# Second-order perturbation theory made rigorous with dressed annihilators: 6 electrons in 4 orbitals of ZnHCl₃²⁻ with its Zn–Cl5 bond stretched to 5.80 Å

ZnHCl₃²⁻, tetrahedral at the metal, with its Zn–Cl5 bond stretched from 2.25 to 5.80 Å. We keep 6 electrons in 4 localized RHF/def2-SVP orbitals, and freeze the other 78. Filled in the mean field: 1 = dxz(Zn), 2 = d(Zn), 3 = sp(Cl3). Empty: 4 = sp(Zn).

H = Σ h_pq E_pq + ½ Σ (pq|rs) (E_pq E_rs − δ_qr E_ps), where E_pq = a†_p↑ a_q↑ + a†_p↓ a_q↓. It is defined by these rounded integrals, in units of 10 millihartree, with h_pq = h_qp and (pq|rs) = (qp|rs) = (rs|pq). Any others are zero.
h11 = −413, h22 = −412, h33 = −187, h44 = −146, h14 = 1, h34 = 3
(11|11) = 114, (11|22) = 105, (11|33) = 20, (11|44) = 39, (22|22) = 114, (22|33) = 20, (22|44) = 39, (33|33) = 63, (33|44) = 19, (44|44) = 35
(12|12) = 4, (14|14) = 1, (24|24) = 1, (34|34) = 1
(11|34) = −1, (22|34) = −1, (33|14) = −1, (33|34) = 3, (44|24) = 1, (44|34) = −1

Proved bounds are rounded outwards, and the gaps between them come from the printed numbers. Means, estimates and other approximate numbers below are rounded one at a time, so a list of them can miss its exact total in the last digit, and one that shows as zero may just be small.

The aim is to bound the lowest energy E of 6 electrons from below. The plan, which follows Hastings, is to square operators that annihilate the ground state to first order in the repulsion. Write E12 for E_pq with p = 1 and q = 2, n1 = E11, T12 = E12 + E21, a1 = a_1↑ and |A|² = A†A.

## Normal order about the mean field

The mean-field determinant Φ = |2220⟩ has the energy −1161, which is worked out below. Let i and j run over its filled orbitals and a and b over its empty ones, and count holes and excited electrons by x1 = 2 − n1, x2 = 2 − n2, x3 = 2 − n3 and x4 = n4. Then
H = −1161 + F + V + V† + W,
where V = ½ Σ (ia|jb) E_ai E_bj excites two electrons:
V = 0.5 E41² + 0.5 E42² + 0.5 E43²
W is the rest of the repulsion, written with operators X_pq (p ≤ q) that give zero on Φ: the de-excitations E_ia, the T_ij and T_ab, and δn_p, which is n_p less its value in Φ. It is Σ (pq|rs) X_pq† X_rs, with a factor ½ on each term in which neither X is a de-excitation. That leaves a one-electron operator F. It is the Fock operator, measured from Φ,
53 x1 + 52 x2 + 44 x3 + 45 x4 − T14 + 2 T34
less the self-repulsion that W gives to a single hole or excited electron, which is ½ Σ_k (ik|kj) or ½ Σ_c (ac|cb), summed over the orbitals on its own side:
F = −6 x1 − 7 x2 + 12.5 x3 + 27.5 x4 − T14 + 2 T34

## A trial state

H is small enough to diagonalize numerically, so we use the ground state and its energy to choose a short trial state, allowing up to seven configurations and 26 determinants in all. For an upper bound, mix these configurations, where |22↑↓⟩ means a†_1↑ a†_1↓ a†_2↑ a†_2↓ a†_3↑ a†_4↓ acting on the vacuum, and so on:
φ1 = |2220⟩
φ2 = |22↑↓⟩ − |22↓↑⟩
The determinant |2220⟩ has the energy −2·413 − 2·412 − 2·187 + 114 + 114 + 63 + 4·105 + 4·20 + 4·20 − 2·4 = −1161. By the Slater–Condon rules, the lower triangle of ⟨φi|H + 1161|φj⟩ is
φ1: 0
φ2: 4, 144
Take ψ = 50 φ1 − φ2. Then ⟨ψ|H + 1161|ψ⟩ = −256 and ⟨ψ|ψ⟩ = 2502, so E ≤ −1161 − 256/2502 ≤ −1161.10.

For comparison, second-order perturbation theory lowers the energy by Σ (ia|jb)(2 (ia|jb) − (ib|ja))/(ε_a + ε_b − ε_i − ε_j). With the diagonal of the Fock matrix as ε, and one term for each set of orbitals, that is 1/196 + 1/194 + 1/178 ≈ 0.02. It is an estimate, and not a bound in either direction.

## Dropping the rest of the repulsion

W gives zero on Φ, so dropping it costs nothing at first order. But it has to be nonnegative, and the factor ½, or the rounding of the integrals, can spoil that. Here W is nonnegative already, but we can still trade terms between it and F. We may add a little of some |X|², and pay for that out of F, using |E_ia|² ≤ x_i + x_a, δn_p² ≤ 2 x_p, and T_pq² ≤ 2 x_p + 2 x_q for two filled or two empty orbitals. Where W has some to spare, it can give to F instead, because an integer q has q² ≥ ±q. We tune these amounts numerically for the best bound, together with the weights of the squares in the next section.

Since the δn add up to zero, δn4 can be eliminated, and an exact Cholesky factorization of the coefficients then shows that
W + 0.8|E34|² − 5.6 δn1² − 3.5 δn3² − 8.7 δn4² ≥ 0.
The terms after W are at most −5.6 x1 − 2.7 x3 − 7.9 x4, which comes out of F.

## Dressing the annihilators

To first order the ground state is (1 − ½ Σ t_iajb E_ai E_bj) Φ, for some amplitudes t. To that order it is annihilated by a_a + θ_a and by a_i† + θ_i, where
θ_a = Σ t_iajb a_i E_bj (summed over i, j, b) and θ_i = −Σ t_iajb a_a† E_bj (summed over a, j, b).
Square each of these with a weight w_p, and add its partner w_p |θ_p†|², and the same for spin down. The squares contain w_p x_p, which comes out of F. Their cross terms add up to exactly V + V† if
t_iajb = (ia|jb)/(w_i + w_a + w_j + w_b).
What remains is the anticommutator w_p (θ†θ + θθ†), in which the partner has cancelled the terms with six fermion operators. To bound it, expand θ = Σ c_m m, where each m is a different product of three operators that create holes or excited electrons. Each m†m + mm† is at most 1. If m and m′ have no factor in common, m† anticommutes with m′. If they share one or two factors, their cross terms are at most ½ |c c′| or |c c′| times the number of holes and excited electrons in the spin orbitals that they don't share.

The constants add up to the second-order formula with w_a in place of ε_a and −w_i in place of ε_i, so the weights should be as large as F allows. Its coefficients of x, after paying for W, are (−0.4, −7, 15.2, 35.4). There are as many holes as excited electrons, so a chemical potential can move any amount from one side to the other. Only the sums w_i + w_a matter, and the tightest limit is about w2 + w4 ≤ 28.4. It can be worth exceeding a limit, but then the leftover one-electron operator goes negative, and that is paid for below. To avoid that, some must also be kept back for the cross terms, and a term b T_pq between two filled or two empty orbitals needs the amounts kept back from them to have a product of about b² or more. We alternate between tuning and adjusting what is kept back for the cross terms, and stop after three adjustments. Tuning the weights numerically, together with the changes to W, gives
w1 = 6.4, w2 = 23, w3 = 5.2, w4 = 5.2
The second-order formula then gives 1/23.2 + 1/56.4 + 1/20.8 ≈ 0.11.
With Σ for the sum over the two spins, and rounding up,
θ1 = −(1/23.2) a4†E41
6.4 Σ (θ1†θ1 + θ1θ1†) ≤ 0.03
θ2 = −(1/56.4) a4†E42
23 Σ (θ2†θ2 + θ2θ2†) ≤ 0.02
θ3 = −(1/20.8) a4†E43
5.2 Σ (θ3†θ3 + θ3θ3†) ≤ 0.03
θ4 = (1/23.2) a1E41 + (1/56.4) a2E42 + (1/20.8) a3E43
5.2 Σ (θ4†θ4 + θ4θ4†) ≤ 0.05 + 0.02 x1 + 0.01 x2 + 0.02 x3

Subtracting all this leaves the one-electron operator
−6.82 x1 − 30.01 x2 + 9.98 x3 + 30.2 x4 − T14 + 2 T34
It is zero in Φ. Filling the lowest eigenvectors of its matrix, with their eigenvalues bounded in exact arithmetic, shows that it is never below −0.29. Hence
E ≥ −1161 − 0.03 − 0.02 − 0.03 − 0.05 − 0.29 = −1161.42

The lower bound is at most 0.32 below the upper bound. Evaluating each nonnegative part in ψ shows where that slack lies.

| part | slack |
| --- | --- |
| the squares of the dressed operators | 0.12 |
| their partners | 0.00 |
| the bounds on the anticommutators | 0.02 |
| the dropped W, and the bounds on the terms added to it | 0.02 |
| the leftover one-electron operator | 0.16 |

We also tried keeping parts of |E14|², |E24|² and |E34|² back from W and dressing them too, but tuning showed that little or nothing is worth keeping, so we stay with the simpler proof. For such a try we roughly estimate each de-excitation's gain, and take up to four, in the order of their orbitals, from those whose estimates are over 8% of the largest.

## Result

So −1161.42 ≤ E ≤ −1161.10 is proved for this Hamiltonian. The window is 0.32 wide (about 3.2 millihartree), against the 0.1 by which the upper bound lies below the mean-field determinant. Diagonalizing in floating point gives E ≈ −1161.16, which isn't part of the proof.

# The same method for one C–F σ bond and two lone pairs of vinyl fluoride

Vinyl fluoride (C₂H₃F, SMILES C=CF, with its heavy atoms numbered from the left). It lies in the xy plane. Bond lengths in Å: C2–F 1.34. We keep 6 electrons in 4 localized RHF/cc-pVDZ orbitals, and freeze the other 18. Filled in the mean field: 1 = σ(C2–F), 2 = p(F), 3 = pz(F). Empty: 4 = σ*(C2–F).

H = Σ h_pq E_pq + ½ Σ (pq|rs) (E_pq E_rs − δ_qr E_ps), where E_pq = a†_p↑ a_q↑ + a†_p↓ a_q↓. It is defined by these rounded integrals, in units of 10 millihartree, with h_pq = h_qp and (pq|rs) = (qp|rs) = (rs|pq). Any others are zero.
h11 = −495, h22 = −453, h33 = −450, h44 = −301, h14 = 88
(11|11) = 94, (11|22) = 75, (11|33) = 75, (11|44) = 73, (22|22) = 89, (22|33) = 80, (22|44) = 58, (33|33) = 87, (33|44) = 58, (44|44) = 67
(12|12) = 7, (13|13) = 7, (14|14) = 18, (23|23) = 4, (24|24) = 3, (34|34) = 3
(11|14) = −15, (22|14) = −20, (33|14) = −20, (44|14) = −3
(12|24) = −3, (13|34) = −3

The aim is to bound the lowest energy E of 6 electrons from below.

## Normal order about the mean field

The mean-field determinant Φ = |2220⟩ has the energy −1642, which is worked out below. Let i and j run over its filled orbitals and a and b over its empty ones, and count holes and excited electrons by x1 = 2 − n1, x2 = 2 − n2, x3 = 2 − n3 and x4 = n4. Then
H = −1642 + F + V + V† + W,
where V = ½ Σ (ia|jb) E_ai E_bj excites two electrons:
V = 9 E41² + 1.5 E42² + 1.5 E43²
W is the rest of the repulsion, written with operators X_pq (p ≤ q) that give zero on Φ: the de-excitations E_ia, the T_ij and T_ab, and δn_p, which is n_p less its value in Φ. That leaves a one-electron operator F. It is the Fock operator, measured from Φ,
115 x1 + 65 x2 + 64 x3 + 53 x4 − T14
less the self-repulsion that W gives to a single hole or excited electron, which is ½ Σ_k (ik|kj) or ½ Σ_c (ac|cb), summed over the orbitals on its own side:
F = 61 x1 + 15 x2 + 15 x3 + 19.5 x4 − T14

## A trial state

H is small enough to diagonalize numerically, so we use the ground state and its energy to choose a short trial state, allowing up to seven configurations and 26 determinants in all. For an upper bound, mix these configurations, where |↑22↓⟩ means a†_1↑ a†_2↑ a†_2↓ a†_3↑ a†_3↓ a†_4↓ acting on the vacuum, and so on:
φ1 = |2220⟩
φ2 = |0222⟩
φ3 = |↑22↓⟩ − |↓22↑⟩
φ4 = |2202⟩
The determinant |2220⟩ has the energy −2·495 − 2·453 − 2·450 + 94 + 89 + 87 + 4·75 + 4·75 + 4·80 − 2·7 − 2·7 − 2·4 = −1642. By the Slater–Condon rules, the lower triangle of ⟨φi|H + 1642|φj⟩ is
φ1: 0
φ2: 18, 241
φ3: −2, 22, 262
φ4: 3, 7, 6, 162
Take ψ = 200 φ1 − 15 φ2 + 3 φ3 − 3 φ4. Then ⟨ψ|H + 1642|ψ⟩ = −57417 and ⟨ψ|ψ⟩ = 40252, so E ≤ −1642 − 57417/40252 ≤ −1643.42.

For comparison, second-order perturbation theory lowers the energy by Σ (ia|jb)(2 (ia|jb) − (ib|ja))/(ε_a + ε_b − ε_i − ε_j). With the diagonal of the Fock matrix as ε, and one term for each set of orbitals, that is 324/336 + 9/236 + 9/234 ≈ 1.04.

## Dropping the rest of the repulsion

W gives zero on Φ, so dropping it costs nothing at first order. But it has to be nonnegative, and the factor ½, or the rounding of the integrals, can spoil that. Add a little of some |X|², and pay for that out of F, using |E_ia|² ≤ x_i + x_a, δn_p² ≤ 2 x_p, and T_pq² ≤ 2 x_p + 2 x_q for two filled or two empty orbitals. Where W has some to spare, it can give to F instead, because an integer q has q² ≥ ±q.

Since the δn add up to zero, δn4 can be eliminated, and an exact Cholesky factorization of the coefficients then shows that
W + 3 δn4² − 0.3 δn1² − 0.4 δn2² ≥ 0.
The terms after W are at most −0.3 x1 − 0.4 x2 + 6 x4, which comes out of F.

## Dressing the annihilators

The constants add up to the second-order formula with w_a in place of ε_a and −w_i in place of ε_i, so the weights should be as large as F allows. Its coefficients of x, after paying for W, are (61.3, 15.4, 15, 13.5). Only the sums w_i + w_a matter, and the tightest limit is about w3 + w4 ≤ 28.5. It can be worth exceeding a limit, but then the leftover one-electron operator goes negative, and that is paid for below. Tuning the weights numerically, together with the changes to W, gives
w1 = 53, w2 = 14, w3 = 14, w4 = 14
The second-order formula then gives 324/134 + 9/56 + 9/56 ≈ 2.74.
With Σ for the sum over the two spins, and rounding up,
θ1 = −(18/134) a4†E41
53 Σ (θ1†θ1 + θ1θ1†) ≤ 1.92
θ2 = −(3/56) a4†E42
14 Σ (θ2†θ2 + θ2θ2†) ≤ 0.09
θ3 = −(3/56) a4†E43
14 Σ (θ3†θ3 + θ3θ3†) ≤ 0.09
θ4 = (18/134) a1E41 + (3/56) a2E42 + (3/56) a3E43
14 Σ (θ4†θ4 + θ4θ4†) ≤ 0.67 + 0.21 x1 + 0.15 x2 + 0.15 x3

Subtracting all this leaves the one-electron operator
8.09 x1 + 1.25 x2 + 0.85 x3 − 0.5 x4 − T14
It is zero in Φ. Filling the lowest eigenvectors of its matrix, with their eigenvalues bounded in exact arithmetic, shows that it is never below −0.26. Hence
E ≥ −1642 − 1.92 − 0.09 − 0.09 − 0.67 − 0.26 = −1645.03

The lower bound is at most 1.61 below the upper bound.

| part | slack |
| --- | --- |
| the squares of the dressed operators | 0.74 |
| their partners | 0.01 |
| the bounds on the anticommutators | 0.04 |
| the dropped W, and the bounds on the terms added to it | 0.52 |
| the leftover one-electron operator | 0.29 |
| rounding of the total and of the rows above | 0.01 |

We also tried keeping part of |E14|² back from W and dressing it too, but tuning showed that little or nothing is worth keeping, so we stay with the simpler proof.

## Result

So −1645.03 ≤ E ≤ −1643.42 is proved for this Hamiltonian. The window is 1.61 wide (about 16 millihartree), against the 1.42 by which the upper bound lies below the mean-field determinant. Diagonalizing in floating point gives E ≈ −1643.46, which isn't part of the proof.

# The same method for one C–N σ and one π bond of cyanamide with its N1–C–N3 angle at 180°

Cyanamide (CH₂N₂, SMILES NC#N, with its heavy atoms numbered from the left), with its N1–C–N3 angle set to 180°. Bond lengths in Å: C–N3 1.15. We keep 4 electrons in 4 localized RHF/6-31G orbitals, and freeze the other 18. Filled in the mean field: 1 = σ(C–N3), 2 = π(C–N3). Empty: 3 = π*(C–N3), 4 = σ*(C–N3).

H = Σ h_pq E_pq + ½ Σ (pq|rs) (E_pq E_rs − δ_qr E_ps), where E_pq = a†_p↑ a_q↑ + a†_p↓ a_q↓. It is defined by these rounded integrals, in units of 10 millihartree, with h_pq = h_qp and (pq|rs) = (qp|rs) = (rs|pq). Any others are zero.
h11 = −318, h22 = −211, h33 = −172, h44 = −133, h14 = 10, h23 = 8
(11|11) = 85, (11|22) = 59, (11|33) = 59, (11|44) = 77, (22|22) = 52, (22|33) = 53, (22|44) = 57, (33|33) = 56, (33|44) = 59, (44|44) = 75
(12|12) = 8, (13|13) = 3, (14|14) = 15, (23|23) = 16, (24|24) = 3, (34|34) = 5
(11|14) = −5, (11|23) = −3, (22|14) = −2, (22|23) = −2, (33|14) = −3, (33|23) = −3, (44|14) = −5, (44|23) = −3
(12|34) = 6, (13|24) = 3, (14|23) = 12

The aim is to bound the lowest energy E of 4 electrons from below.

## Normal order about the mean field

The mean-field determinant Φ = |2200⟩ has the energy −701, which is worked out below. Let i and j run over its filled orbitals and a and b over its empty ones, and count holes and excited electrons by x1 = 2 − n1, x2 = 2 − n2, x3 = n3 and x4 = n4. Then
H = −701 + F + V + V† + W,
where V = ½ Σ (ia|jb) E_ai E_bj excites two electrons:
V = 1.5 E31² + 3 E31E42 + 7.5 E41² + 12 E41E32 + 8 E32² + 1.5 E42²
W is the rest of the repulsion, written with operators X_pq (p ≤ q) that give zero on Φ: the de-excitations E_ia, the T_ij and T_ab, and δn_p, which is n_p less its value in Φ. That leaves a one-electron operator F. It is the Fock operator, measured from Φ,
123 x1 + 49 x2 + 33 x3 + 117 x4 + T14
less the self-repulsion that W gives to a single hole or excited electron, which is ½ Σ_k (ik|kj) or ½ Σ_c (ac|cb), summed over the orbitals on its own side:
F = 76.5 x1 + 19 x2 + 2.5 x3 + 77 x4 + T14

## A trial state

H is small enough to diagonalize numerically, so we use the ground state and its energy to choose a short trial state, allowing up to seven configurations and 26 determinants in all. For an upper bound, mix these configurations, where |2200⟩ means a†_1↑ a†_1↓ a†_2↑ a†_2↓ acting on the vacuum, and so on:
φ1 = |2200⟩
φ2 = |2020⟩
φ3 = |↑↑↓↓⟩ − 2|↑↓↑↓⟩ + |↑↓↓↑⟩ + |↓↑↑↓⟩ − 2|↓↑↓↑⟩ + |↓↓↑↑⟩
φ4 = |0202⟩
φ5 = |0022⟩
φ6 = |2002⟩
The determinant |2200⟩ has the energy −2·318 − 2·211 + 85 + 52 + 4·59 − 2·8 = −701. By the Slater–Condon rules, the lower triangle of ⟨φi|H + 701|φj⟩ is
φ1: 0
φ2: 16, 92
φ3: 72, 36, 2964
φ4: 15, 0, 36, 362
φ5: 0, 15, 72, 16, 448
φ6: 3, 5, −36, 8, 3, 237
Take ψ = 100 φ1 − 16 φ2 − 2 φ3 − 4 φ4 + φ5 − φ6. Then ⟨ψ|H + 701|ψ⟩ = −48657 and ⟨ψ|ψ⟩ = 10322, so E ≤ −701 − 48657/10322 ≤ −705.71.

For comparison, second-order perturbation theory lowers the energy by Σ (ia|jb)(2 (ia|jb) − (ib|ja))/(ε_a + ε_b − ε_i − ε_j). With the diagonal of the Fock matrix as ε, and one term for each set of orbitals, that is 9/312 + 468/322 + 225/480 + 256/164 + 9/332 ≈ 3.54.

## Dropping the rest of the repulsion

W gives zero on Φ, so dropping it costs nothing at first order. But it has to be nonnegative, and the factor ½, or the rounding of the integrals, can spoil that. Here W is nonnegative already, but we can still trade terms between it and F. We may add a little of some |X|², and pay for that out of F, using |E_ia|² ≤ x_i + x_a, δn_p² ≤ 2 x_p, and T_pq² ≤ 2 x_p + 2 x_q for two filled or two empty orbitals. Where W has some to spare, it can give to F instead, because an integer q has q² ≥ ±q.

Since the δn add up to zero, δn4 can be eliminated, and an exact Cholesky factorization of the coefficients then shows that
W − 0.3 δn2² − 0.2 δn3² ≥ 0.
The terms after W are at most −0.3 x2 − 0.2 x3, which comes out of F.

## Dressing the annihilators

The constants add up to the second-order formula with w_a in place of ε_a and −w_i in place of ε_i, so the weights should be as large as F allows. Its coefficients of x, after paying for W, are (76.5, 19.3, 2.7, 77). Only the sums w_i + w_a matter, and the tightest limit is about w2 + w3 ≤ 22. It can be worth exceeding a limit, but then the leftover one-electron operator goes negative, and that is paid for below. Tuning the weights numerically, together with the changes to W, gives
w1 = 66, w2 = 8.6, w3 = 8.6, w4 = 74
The second-order formula then gives 9/149.2 + 468/157.2 + 225/280 + 256/34.4 + 9/165.2 ≈ 11.34.
With Σ for the sum over the two spins, and rounding up,
θ1 = −(3/149.2) a3†E31 − (3/157.2) a3†E42 − (15/280) a4†E41 − (12/157.2) a4†E32
66 Σ (θ1†θ1 + θ1θ1†) ≤ 1.69 + 0.38 x1 + 0.74 x2 + 0.83 x3 + 0.62 x4
θ2 = −(12/157.2) a3†E41 − (16/34.4) a3†E32 − (3/157.2) a4†E31 − (3/165.2) a4†E42
8.6 Σ (θ2†θ2 + θ2θ2†) ≤ 3.89 + 0.37 x1 + 0.32 x2 + 0.42 x3 + 0.45 x4
θ3 = (3/149.2) a1E31 + (3/157.2) a1E42 + (12/157.2) a2E41 + (16/34.4) a2E32
8.6 Σ (θ3†θ3 + θ3θ3†) ≤ 3.9 + 0.45 x1 + 0.43 x2 + 0.32 x3 + 0.37 x4
θ4 = (15/280) a1E41 + (12/157.2) a1E32 + (3/157.2) a2E31 + (3/165.2) a2E42
74 Σ (θ4†θ4 + θ4θ4†) ≤ 1.88 + 0.67 x1 + 0.91 x2 + 0.81 x3 + 0.41 x4

Subtracting all this leaves the one-electron operator
8.63 x1 + 8.3 x2 − 8.28 x3 + 1.15 x4 + T14
It is zero in Φ. Filling the lowest eigenvectors of its matrix, with their eigenvalues bounded in exact arithmetic, shows that it is never below −0.21. Hence
E ≥ −701 − 1.69 − 3.89 − 3.9 − 1.88 − 0.21 = −712.57

The lower bound is at most 6.86 below the upper bound.

| part | slack |
| --- | --- |
| the squares of the dressed operators | 4.06 |
| their partners | 0.22 |
| the bounds on the anticommutators | 0.38 |
| the dropped W, and the bounds on the terms added to it | 1.91 |
| the leftover one-electron operator | 0.29 |

## Dressing the de-excitations too

The squares would vanish on the ground state, to first order, if their amplitudes were right. But moving the pair from 2 to 3 has t ≈ 0.47, against 0.16 in ψ, because its denominator is too small. The dropped W contains (ia|ia) |E_ia|², which repels the state in which both electrons have moved from i to a. So keep a part k |E_ia|² back from W, and dress it as well. Between the occupations (2, 0) and (0, 2) of i and a, |E_ia|² + t (E_ai² + E_ia²) + 2t² is at least the square 2 (t, 1)ᵀ(t, 1), and elsewhere it is nonnegative. That adds 2k to the denominator D = 2 w_i + 2 w_a of this one amplitude. If all of K = (ia|ia) could be kept, the gain would be K²/D − K²/(D + 2K).

| i → a | K | D | estimated gain |
| --- | --- | --- | --- |
| 1 → 3 | 3 | 149.2 | 0.00 |
| 1 → 4 | 15 | 280 | 0.08 |
| 2 → 3 | 16 | 34.4 | 3.59 |
| 2 → 4 | 3 | 165.2 | 0.00 |

But the more is kept, the more it costs to keep the rest of W nonnegative. In this step we consider only the de-excitations whose estimated gains are over 8% of the largest, and at most the first four of those. Try it for 2 → 3. Tuning everything again gives k = 8.3 for 2 → 3.

Since the δn add up to zero, δn4 can be eliminated, and an exact Cholesky factorization of the coefficients then shows that
W − 8.3|E23|² + 5.6|E14|² − 0.2 δn2² ≥ 0.
Apart from those kept back, the terms after W are at most 5.6 x1 − 0.2 x2 + 5.6 x4, which comes out of F.

The weights from the same tuning are
w1 = 60, w2 = 8.5, w3 = 8.5, w4 = 69
for which the second-order formula gives 9/137 + 468/146 + 225/258 + 256/50.6 + 9/155 ≈ 9.26.
With the new denominators in the θ,
60 Σ (θ1†θ1 + θ1θ1†) ≤ 1.79 + 0.4 x1 + 0.78 x2 + 0.88 x3 + 0.65 x4
8.5 Σ (θ2†θ2 + θ2θ2†) ≤ 1.9 + 0.29 x1 + 0.24 x2 + 0.32 x3 + 0.35 x4
8.5 Σ (θ3†θ3 + θ3θ3†) ≤ 1.9 + 0.36 x1 + 0.33 x2 + 0.24 x3 + 0.3 x4
69 Σ (θ4†θ4 + θ4θ4†) ≤ 2.04 + 0.73 x1 + 0.99 x2 + 0.88 x3 + 0.44 x4
8.3 (|E23|² + (16/50.6)(E32² + E23²)) ≥ −1.66

Subtracting all this leaves the one-electron operator
9.12 x1 + 8.36 x2 − 8.32 x3 + 0.66 x4 + T14
It is zero in Φ. Filling the lowest eigenvectors of its matrix, with their eigenvalues bounded in exact arithmetic, shows that it is never below −0.21. Hence
E ≥ −701 − 1.79 − 1.9 − 1.9 − 2.04 − 1.66 − 0.21 = −710.5

The lower bound is at most 4.79 below the upper bound.

| part | slack |
| --- | --- |
| the squares of the dressed operators | 1.96 |
| their partners | 0.12 |
| the bounds on the anticommutators | 0.37 |
| the dressed E23 | 0.50 |
| the dropped W, and the bounds on the terms added to it | 1.54 |
| the leftover one-electron operator | 0.29 |
| rounding of the total and of the rows above | 0.01 |

## Result

So −710.50 ≤ E ≤ −705.71 is proved for this Hamiltonian. The window is 4.79 wide (about 48 millihartree), against the 4.71 by which the upper bound lies below the mean-field determinant. Diagonalizing in floating point gives E ≈ −705.77, which isn't part of the proof.